From DQG towards DQG+T1+T2, one inequality at a time: silanol (H₃SiOH) with O–H1 at 1.2 Å, (6e, 6o)

The model geometry is Cs, with these bond lengths in Å: Si–O 1.66; O–H1 0.96; Si–H2, Si–H3 1.49; Si–H4 1.48. Angles: H4–Si–O 106°, H2–Si–O 112°, H1–O–Si 120°. Dihedrals: H2–Si–O–H1 61°, H4–Si–O–H1 180°. From there O–H1 is set to 1.2 Å, the pieces moving rigidly. H is the Coulomb Hamiltonian of 6 electrons in the 6 natural orbitals of a ¹A′ CASSCF/cc-pVDZ solution, with 10 inner orbitals (8 a′, 2 a″) kept full. This finite model is defined by its integrals in double precision, and its lower bounds say nothing about the continuum.

Orbitals (Cs labels; main atomic weights):
1 (a′): σ(Si–H2, Si–H3); H2/H3 1s 53%, Si 3p 22%
2 (a″): σ(Si–H2, Si–H3); H2/H3 1s 62%, Si 3p 35%
3 (a′): σ(O–H1); O 2p 62%, H1 1s 33%
4 (a′): σ*(O–H1); H1 1s 62%, O 2p 29%
5 (a′): σ*(Si–H2, Si–H3); H2/H3 1s 44%, Si 3s 34%
6 (a″): σ*(Si–H2, Si–H3); Si 3p 50%, H2/H3 1s 36%, non-valence 12%

The determinant Φ with occupations |222000⟩ lies at −366.1082 hartree. E is H's lowest singlet eigenvalue, in millihartree (mEh) from there, and −E will be called the correlation energy. Starting from the DQG lower bound, how much does each short violated inequality of type T1 or T2 buy?

Energy bounds are rounded outwards (lower ones down, upper ones up). The gaps and percentages that follow come from the printed numbers.

⟨H⟩ is linear in the one- and two-electron density matrices (the moments), so its minimum under conditions that every state obeys is a lower bound, here certified in interval arithmetic. The minimizing moments are called the optimum. With annihilators a, occupations n = a†a and their total N, ⟨B†B⟩ ≥ 0 for any linear combination B of monomials aa (D), a†a† (Q) or a†a (G). For aaa (T1) or a†aa (T2), the three-electron terms cancel in ⟨B†B + BB†⟩ ≥ 0. The moments are spin-invariant, and obey the sum rules ⟨X(N − 6)⟩ = ⟨XS_z⟩ = 0 for X = 1 or a†a.

Full CI (95 ¹A′ functions) gives a state Ψ with the leading weights |222000⟩ 0.959, |220200⟩ 0.023, |112011⟩ 0.0078, |202020⟩ 0.0039, |022020⟩ 0.0030, |202002⟩ 0.0023 and occupations 1.984, 1.979, 1.954, 0.046, 0.022, 0.015. Ψ proves E ≤ −58.2361 and is numerically exact, so a lower bound's gap to that is its own slack. DQG gives E ≥ −58.571, a gap of 0.58% of the correlation energy, and DQG+T1+T2 gives E ≥ −58.2372 (0.0019%, in 0.7 s). Each step below finds a few monomials that expose a violation in the last optimum, imposes the condition on all their combinations (a small block of its matrix), and minimizes again. Progress is given as a share of the way from DQG to DQG+T1+T2. Moments are uncertified, and those of the DQG optimum include the occupations 1.983, 1.980, 1.954, 0.046, 0.022, 0.015.

Step 1. The optimum violates T2 on orbitals 2 [σ(Si–H2, Si–H3)], 3 [σ(O–H1)] and 4 [σ*(O–H1)]. Take B₁ = a†₄↓a₃↑a₂↓ and B₂ = a†₃↓a₄↑a₂↓ (braces are anticommutators).
rounded mean of | Ψ | DQG
{B₁†, B₁} = n₂↓n₃↑(1−n₄↓) + (1−n₂↓)(1−n₃↑)n₄↓ = n₄↓ + n₂↓n₃↑ − n₂↓n₄↓ − n₃↑n₄↓ | 0.967 | 0.985
{B₂†, B₂} = n₂↓(1−n₃↓)n₄↑ + (1−n₂↓)n₃↓(1−n₄↑) | 0.033 | 0.014
{B₁†, B₂} = −[n₂↓ + (1−n₂↓)]a†₃↑a†₃↓a₄↓a₄↑ = −a†₃↑a†₃↓a₄↓a₄↑ | 0.150 | 0.150
In the last column the cross term's size exceeds the Cauchy–Schwarz limit √(0.985×0.014) = 0.117. For B = B₁ − 5B₂, ⟨B†B + BB†⟩ = 0.985 + 25×0.014 − 10×0.150 = −0.165, against 0.292 in Ψ. Then E ≥ −58.568, up by 0.003, and 0.9% of the way.

Step 2. The optimum violates T1 on orbitals 1 [σ(Si–H2, Si–H3)], 3 [σ(O–H1)] and 4 [σ*(O–H1)]. Take B₁ = a₃↓a₃↑a₁↑ and B₂ = a₄↓a₄↑a₁↑.
rounded mean of | Ψ | after step 1
{B₁†, B₁} = n₁↑n₃↑n₃↓ + (1−n₁↑)(1−n₃↑)(1−n₃↓) = 1 − n₁↑ − n₃↑ − n₃↓ + n₁↑n₃↑ + n₁↑n₃↓ + n₃↑n₃↓ | 0.969 | 0.984
{B₂†, B₂} = n₁↑n₄↑n₄↓ + (1−n₁↑)(1−n₄↑)(1−n₄↓) | 0.031 | 0.015
{B₁†, B₂} = [n₁↑ + (1−n₁↑)]a†₃↑a†₃↓a₄↓a₄↑ = a†₃↑a†₃↓a₄↓a₄↑ | −0.150 | −0.150
In the last column the cross term's size exceeds the Cauchy–Schwarz limit √(0.984×0.015) = 0.121. For B = B₁ + 5B₂, ⟨B†B + BB†⟩ = 0.984 + 25×0.015 − 10×0.150 = −0.141, against 0.244 in Ψ. Then E ≥ −58.563, up by 0.005, and 2.4% of the way.

Step 3. The optimum violates T2 on orbitals 3 [σ(O–H1)], 4 [σ*(O–H1)] and 6 [σ*(Si–H2, Si–H3)]. Take B₁ = a†₃↑a₆↑a₄↑ and B₂ = a†₄↓a₆↑a₃↓.
rounded mean of | Ψ | after step 2
{B₁†, B₁} = (1−n₃↑)n₄↑n₆↑ + n₃↑(1−n₄↑)(1−n₆↑) = n₃↑ − n₃↑n₄↑ − n₃↑n₆↑ + n₄↑n₆↑ | 0.970 | 0.984
{B₂†, B₂} = n₃↓(1−n₄↓)n₆↑ + (1−n₃↓)n₄↓(1−n₆↑) | 0.030 | 0.016
{B₁†, B₂} = [n₆↑ + (1−n₆↑)]a†₄↑a†₄↓a₃↓a₃↑ = a†₄↑a†₄↓a₃↓a₃↑ | −0.150 | −0.150
In the last column the cross term's size exceeds the Cauchy–Schwarz limit √(0.984×0.016) = 0.125. For B = B₁ + 5B₂, ⟨B†B + BB†⟩ = 0.984 + 25×0.016 − 10×0.150 = −0.116, against 0.220 in Ψ. Then E ≥ −58.538, up by 0.025, and 9.9% of the way.

Step 4. The optimum violates T2 on orbitals 3 [σ(O–H1)], 4 [σ*(O–H1)] and 5 [σ*(Si–H2, Si–H3)]. Take B₁ = a†₃↓a₄↓a₄↑, B₂ = n₄↑a₃↑ and B₃ = n₅↓a₃↑, with {B₁†, B₃} = 0.
rounded mean of | Ψ | after step 3
{B₁†, B₁} = (1−n₃↓)n₄↑n₄↓ + n₃↓(1−n₄↑)(1−n₄↓) = n₃↓ − n₃↓n₄↑ − n₃↓n₄↓ + n₄↑n₄↓ | 0.9998 | 0.9998
{B₂†, B₂} = n₃↑n₄↑ + (1−n₃↑)n₄↑ | 0.0231 | 0.0232
{B₃†, B₃} = n₃↑n₅↓ + (1−n₃↑)n₅↓ | 0.0111 | 0.0109
{B₁†, B₂} = a†₄↑a₄↑a₃↑a†₄↑a†₄↓a₃↓ = −a†₄↑a†₄↓a₃↓a₃↑ | 0.1499 | 0.1499
{B₂†, B₃} = n₃↑n₄↑n₅↓ + (1−n₃↑)n₄↑n₅↓ = n₄↑n₅↓ | 0.0003 | 0.0053
For B = B₁ − 6B₂ + 3B₃, the last column gives ⟨B†B + BB†⟩ = 0.9998 + 36×0.0232 + 9×0.0109 − 12×0.1499 − 36×0.0053 = −0.0565, against 0.1217 in Ψ. Then E ≥ −58.535, up by 0.003, and 11% of the way.

Step 5. The optimum violates T2 on orbitals 3 [σ(O–H1)], 4 [σ*(O–H1)] and 6 [σ*(Si–H2, Si–H3)]. Take B₁ = a†₃↓a₄↓a₄↑, B₂ = n₄↑a₃↑ and B₃ = n₆↑a₃↑, with {B₁†, B₃} = 0.
rounded mean of | Ψ | after step 4
{B₁†, B₁} = (1−n₃↓)n₄↑n₄↓ + n₃↓(1−n₄↑)(1−n₄↓) = n₃↓ − n₃↓n₄↑ − n₃↓n₄↓ + n₄↑n₄↓ | 0.9998 | 0.9997
{B₂†, B₂} = n₃↑n₄↑ + (1−n₃↑)n₄↑ | 0.0231 | 0.0232
{B₃†, B₃} = n₃↑n₆↑ + (1−n₃↑)n₆↑ | 0.0073 | 0.0077
{B₁†, B₂} = a†₄↑a₄↑a₃↑a†₄↑a†₄↓a₃↓ = −a†₄↑a†₄↓a₃↓a₃↑ | 0.1499 | 0.1500
{B₂†, B₃} = n₃↑n₄↑n₆↑ + (1−n₃↑)n₄↑n₆↑ = n₄↑n₆↑ | 0.0002 | 0.0041
For B = B₁ − 6B₂ + 3B₃, the last column gives ⟨B†B + BB†⟩ = 0.9997 + 36×0.0232 + 9×0.0077 − 12×0.1500 − 36×0.0041 = −0.0434, against 0.0911 in Ψ. Then E ≥ −58.523, up by 0.012, and 14% of the way.

Step 6. The optimum violates T1 on orbitals 3 [σ(O–H1)], 4 [σ*(O–H1)] and 6 [σ*(Si–H2, Si–H3)]. For B = a₆↑a₄↑a₃↓, {B†, B} = n₃↓n₄↑n₆↑ + (1−n₃↓)(1−n₄↑)(1−n₆↑) = 1 − n₃↓ − n₄↑ − n₆↑ + n₃↓n₄↑ + n₃↓n₆↑ + n₄↑n₆↑ has the mean 0.0001 in Ψ, but −0.0006 in that optimum. Then E ≥ −58.520, up by 0.003, and 15% of the way.

Step 7. The optimum violates T1 on orbitals 2 [σ(Si–H2, Si–H3)], 3 [σ(O–H1)] and 4 [σ*(O–H1)]. Take B₁ = a₄↑a₃↑a₂↓ and B₂ = a₄↓a₃↑a₂↑.
rounded mean of | Ψ | after step 6
{B₁†, B₁} = n₂↓n₃↑n₄↑ + (1−n₂↓)(1−n₃↑)(1−n₄↑) = 1 − n₂↓ − n₃↑ − n₄↑ + n₂↓n₃↑ + n₂↓n₄↑ + n₃↑n₄↑ | 0.0000 | 0.0000
{B₂†, B₂} = n₂↑n₃↑n₄↓ + (1−n₂↑)(1−n₃↑)(1−n₄↓) | 0.0001 | −0.0001
{B₁†, B₂} = [n₃↑ + (1−n₃↑)]a†₂↓a†₄↑a₄↓a₂↑ = a†₂↓a†₄↑a₄↓a₂↑ | 0.0000 | 0.0004
The last column's −0.0001 for B₂ is already impossible, and the cross term makes it worse. For B = B₁ − B₂, ⟨B†B + BB†⟩ = 0.0000 − 0.0001 − 2×0.0004 = −0.0009, against 0.0001 in Ψ. Then E ≥ −58.519, up by 0.001, and 16% of the way.

Step 8. The optimum violates T2 on orbitals 1, 2 [σ(Si–H2, Si–H3)] and 5, 6 [σ*(Si–H2, Si–H3)]. Take B₁ = a†₆↓a₅↑a₂↓ and B₂ = a†₅↓a₅↑a₁↓.
rounded mean of | Ψ | after step 7
{B₁†, B₁} = n₂↓n₅↑(1−n₆↓) + (1−n₂↓)(1−n₅↑)n₆↓ = n₆↓ + n₂↓n₅↑ − n₂↓n₆↓ − n₅↑n₆↓ | 0.0055 | 0.0064
{B₂†, B₂} = n₁↓n₅↑(1−n₅↓) + (1−n₁↓)(1−n₅↑)n₅↓ | 0.0043 | 0.0032
{B₁†, B₂} = −[n₅↑ + (1−n₅↑)]a†₂↓a†₅↓a₆↓a₁↓ = −a†₂↓a†₅↓a₆↓a₁↓ | −0.0048 | −0.0050
In the last column the cross term's size exceeds the Cauchy–Schwarz limit √(0.0064×0.0032) = 0.0045. For B = 2B₁ + 3B₂, ⟨B†B + BB†⟩ = 4×0.0064 + 9×0.0032 − 12×0.0050 = −0.0056, against 0.0031 in Ψ. Then E ≥ −58.484, up by 0.035, and 26% of the way.

Some later steps, taken in the same way:
step | type | the block's lowest eigenvalue | E ≥ | of the way | gap over −E
10 | T2 | −0.0018 | −58.478 | 28% | 0.42%
15 | T2 | −0.00016 | −58.460 | 33% | 0.38%
20 | T2 | −0.000087 | −58.436 | 40% | 0.34%
30 | T1 | −0.000077 | −58.392 | 54% | 0.27%
40 | T1 | −0.000047 | −58.386 | 55% | 0.26%

At step 10, withdrawing the block of step 1, 2, 3, 4, 5, 6, 7 or 8 would cost under 0.001, under 0.001, under 0.001, under 0.001, under 0.001, under 0.001, under 0.001 or 0.035 mEh. After step 40, the whole matrices still have an eigenvalue of −0.00028 in T1 and −0.00078 in T2.